Exactly solvable pieces for the spin-5/2 Heisenberg model on the square-kagome lattice with centred squares, J = (3/4, 3/4, 1)

Spins 5/2 sit on the infinite square-kagome lattice with centred squares. Its 2D cell has seven sites (A1 to A4, B1, B2, C), and B1(0,−1) is B1 shifted by (0,−1) cells. Each cell's 16 bonds form three symmetry classes:
class 1, J₁ = 3/4: A1–B1, A1–B2, A2–B1(0,−1), A2–B2(1,0), A3–B1(0,−1), A3–B2, A4–B1, A4–B2(1,0) (making a connected net)
class 2, J₂ = 3/4: A1–A3, A1–A4, A2–A3, A2–A4 (making squares)
class 3, J₃ = 1: A1–C, A2–C, A3–C, A4–C (spokes, making four-arm stars)
H = Σ J Sᵢ·Sⱼ counts each bond once, with ħ = 1. Bound the ground-state energy per site, e.

Decimal bounds are rounded outwards (lower ones down, upper ones up). Gaps and percentages come from the printed numbers.

Let cₖ be the mean of ⟨S·S⟩ over class k. The classes have 8/7, 4/7 and 4/7 bonds per site, so e = (6/7)c₁ + (3/7)c₂ + (4/7)c₃. An operator inequality on a small piece, averaged over its symmetry copies, constrains c₁, c₂ and c₃ in any state. Minimizing e under such constraints gives a lower bound. A piece's sites are numbered as listed, and a sum of spins shares its letter with its quantum number.

Single bonds allow −35/4 ≤ c₁, c₂, c₃ ≤ 25/4, so e ≥ −65/4, with the optimum c = (−35/4, −35/4, −35/4).

Stars.
(a) On the four-arm star {B1, A1, A4, A2(0,1), A3(0,1)}, K = S₂+S₃+S₄+S₅ and T = S₁+K give S₁·K = (1/2)T(T+1) − (1/2)K(K+1) − 35/8, with minimum −55/2 at (K, T) = (10, 15/2) (next −25 at (9, 13/2), then −45/2 at (8, 11/2)). Its four bonds of class 1 give 4c₁ ≥ −55/2, which the last optimum's −35 violates.
(b) The four-arm star {C, A1, A2, A3, A4} has the levels of (a). Its four bonds of class 3 give 4c₃ ≥ −55/2, which the last optimum's −35 violates.
(c) On the five-arm star {A1, A3, A4, B1, B2, C}, K = S₂+…+S₆ and T = S₁+K give S₁·K = (1/2)T(T+1) − (1/2)K(K+1) − 35/8, with minimum −135/4 at (K, T) = (25/2, 10) (next −125/4 at (23/2, 9), then −115/4 at (21/2, 8)). Its bonds 1–4, 1–5 (class 1), 1–2, 1–3 (class 2) and 1–6 (class 3) give 2c₁ + 2c₂ + c₃ ≥ −135/4, which the last optimum's −175/4 violates.
By (a), (b) and (c), e = (3/28)(4c₁) + (5/56)(4c₃) + (3/14)(2c₁ + 2c₂ + c₃) ≥ −165/56 − 275/112 − 405/56 = −1415/112, now at c = (−55/8, −105/16, −55/8).

Simplices.
(d) On the triangle {A1, A3, B2}, T = S₁+S₂+S₃ gives S₁·S₂ + S₁·S₃ + S₂·S₃ = (1/2)T(T+1) − 105/8, with minimum −51/4 at T = 1/2 (next −45/4 at 3/2, then −35/4 at 5/2). Its bonds 1–3, 2–3 (class 1) and 1–2 (class 2) give 2c₁ + c₂ ≥ −51/4, which the last optimum's −325/16 violates.
By (b) and (d), e = (1/7)(4c₃) + (3/7)(2c₁ + c₂) ≥ −55/14 − 153/28 = −263/28, now at c = (−55/8, 1, −55/8).

Complete multipartite pieces gain nothing, as c = (−55/8, 1, −55/8) still satisfies all 4 inequalities kept for these pieces, which aren't listed here.

Pieces with weighted inner bonds.
(e) On the bow tie {B1, A1, A4, A2(0,1), A3(0,1)}, K = S₂+S₃, L = S₄+S₅, M = K+L and T = S₁+M give 2S₁·M + S₄·S₅ + S₂·S₃ = T(T+1) − M(M+1) + (1/2)L(L+1) + (1/2)K(K+1) − 105/4, with minimum −85/2 at (K, L, M, T) = (4, 4, 8, 11/2), (4, 5, 9, 13/2) and (5, 5, 10, 15/2) (next −83/2 at (3, 4, 7, 9/2) and (3, 5, 8, 11/2)), up to swapping like groups of sites. Its bonds 1–2, 1–3, 1–4, 1–5 (class 1) and 2–3, 4–5 (class 2), counted with their weights, give 8c₁ + 2c₂ ≥ −85/2, which the last optimum's −53 violates.
(f) On the bow tie {B1, A1, A4, A2(0,1), A3(0,1)}, K = S₂+S₃, L = S₄+S₅, M = K+L and T = S₁+M give 8S₁·M + 5S₄·S₅ + 5S₂·S₃ = 4T(T+1) − 4M(M+1) + (5/2)L(L+1) + (5/2)K(K+1) − 245/2, with minimum −335/2 at (K, L, M, T) = (3, 3, 6, 7/2), (3, 4, 7, 9/2) and (4, 4, 8, 11/2) (next −325/2), up to swapping like groups of sites. Its bonds 1–2, 1–3, 1–4, 1–5 (class 1) and 2–3, 4–5 (class 2), counted with their weights, give 32c₁ + 10c₂ ≥ −335/2, which the last optimum's −210 violates.
(g) On the square pyramid {C, A1, A2, A3, A4}, K = S₂+S₃, L = S₄+S₅, M = K+L and T = S₁+M give 16S₁·M + 5K·L = 8T(T+1) − (11/2)M(M+1) − (5/2)L(L+1) − (5/2)K(K+1) − 70, with minimum −330 at (K, L, M, T) = (5, 5, 7, 9/2) and (5, 5, 8, 11/2) (next −325 at (5, 5, 6, 7/2) and (5, 5, 9, 13/2)). Its bonds 2–4, 2–5, 3–4, 3–5 (class 2) and 1–2, 1–3, 1–4, 1–5 (class 3), counted with their weights, give 20c₂ + 64c₃ ≥ −330, which the last optimum's −420 violates.
By (e), (f) and (g), e = (1/28)(8c₁ + 2c₂) + (1/56)(32c₁ + 10c₂) + (1/112)(20c₂ + 64c₃) ≥ −85/56 − 335/112 − 165/56 = −835/112, now at c = (−45/8, 5/4, −355/64).

Trial states give upper bounds.
Point the spins in a plane, with A1 at 0°, A2 at 0°, A3 at 60°, A4 at 60°, B1 at 210°, B2 at 210°, C at 210° in every cell. Then c₁ = (25/4)cos 150°, c₂ = (25/4)cos 60° and c₃ = (25/4)cos 150°, so e ≤ −6.3930.
Put B1, B2 and C down and A1, A2, A3 and A4 up in every cell. Then 8 of 8, 0 of 4 and 4 of 4 bonds are antiparallel, so c = (−25/4, 25/4, −25/4) and e ≤ −25/4 = −6.25.
On each antiparallel bond, with i up and j down, now apply exp(−2iθ SˣᵢSʸⱼ), and write s = sin θ, u = cos θ. These gates commute, and a partner of spin S shortens a site's mean spin by u^(2S). Summing 2S over a site's partners gives m = 15 (A1, A2, A3, A4) and 20 (B1, B2, C). With g = uᵐ⁻¹, a gated bond's ⟨S·S⟩ is multiplied by gᵢgⱼ + s(gᵢ + gⱼ), and any other's by u^(2S) for each partner that its ends don't share:
  c₁ = −(25/4)u³³ − (25/4)su¹⁴ − (25/4)su¹⁹
  c₂ = (25/4)u¹⁰
  c₃ = −(25/4)u³³ − (25/4)su¹⁴ − (25/4)su¹⁹
At s = 0.06, c ≈ (−6.61695, 6.13831, −6.61695) and e ≤ −6.8220.

Each row keeps the pieces above it, except in the last column. Gaps run from the exact fractions above to the −6.8220 of the gated state, relative to its magnitude.
pieces added | inequalities kept for these pieces (the strongest for each left side) | e ≥ | gap | e ≥ from these and single bonds
single bonds | 6 | −16.2500 | 138% | −16.2500
stars | 14 | −12.6340 | 85% | −12.6340
simplices | 2 | −9.3929 | 38% | −10.4643
complete multipartite pieces | 4 | −9.3929 | 38% | −12.0358
pieces with weighted inner bonds | 335 | −7.4554 | 9.3% | −7.4554
The last column also rests on:
  2c₁ + 2c₃ ≥ −30, from equal weights on the square {A1, A3, B2, C} (opposite corners first)
  4c₂ + 4c₃ ≥ −34, from equal weights on the square pyramid {C, A1, A2, A3, A4}
  for simplices, e = (4/7)c₃ + (3/7)(2c₁ + c₂) ≥ −5 − 153/28 = −293/28
  for complete multipartite pieces, e = (5/7)c₁ + (1/14)(2c₁ + 2c₃) + (3/28)(4c₂ + 4c₃) ≥ −25/4 − 15/7 − 51/14 = −337/28
Of the inequalities kept in all rows together, 346 aren't printed above, as no bound in the table needs them.

So −7.4554 ≤ e ≤ −6.8220. The gated state leaves slack 1.8410 in (e), 17.1407 in (f) and 29.2814 in (g). Multiplied by 1/28, 1/56 and 1/112, that is 10.4%, 48.3% and 41.3% of the gap of 0.6334. With e ≤ −6.8220, single bonds and the lettered inequalities force −6.875 ≤ c₁ ≤ −1.969; −6.875 ≤ c₃ ≤ −2.376.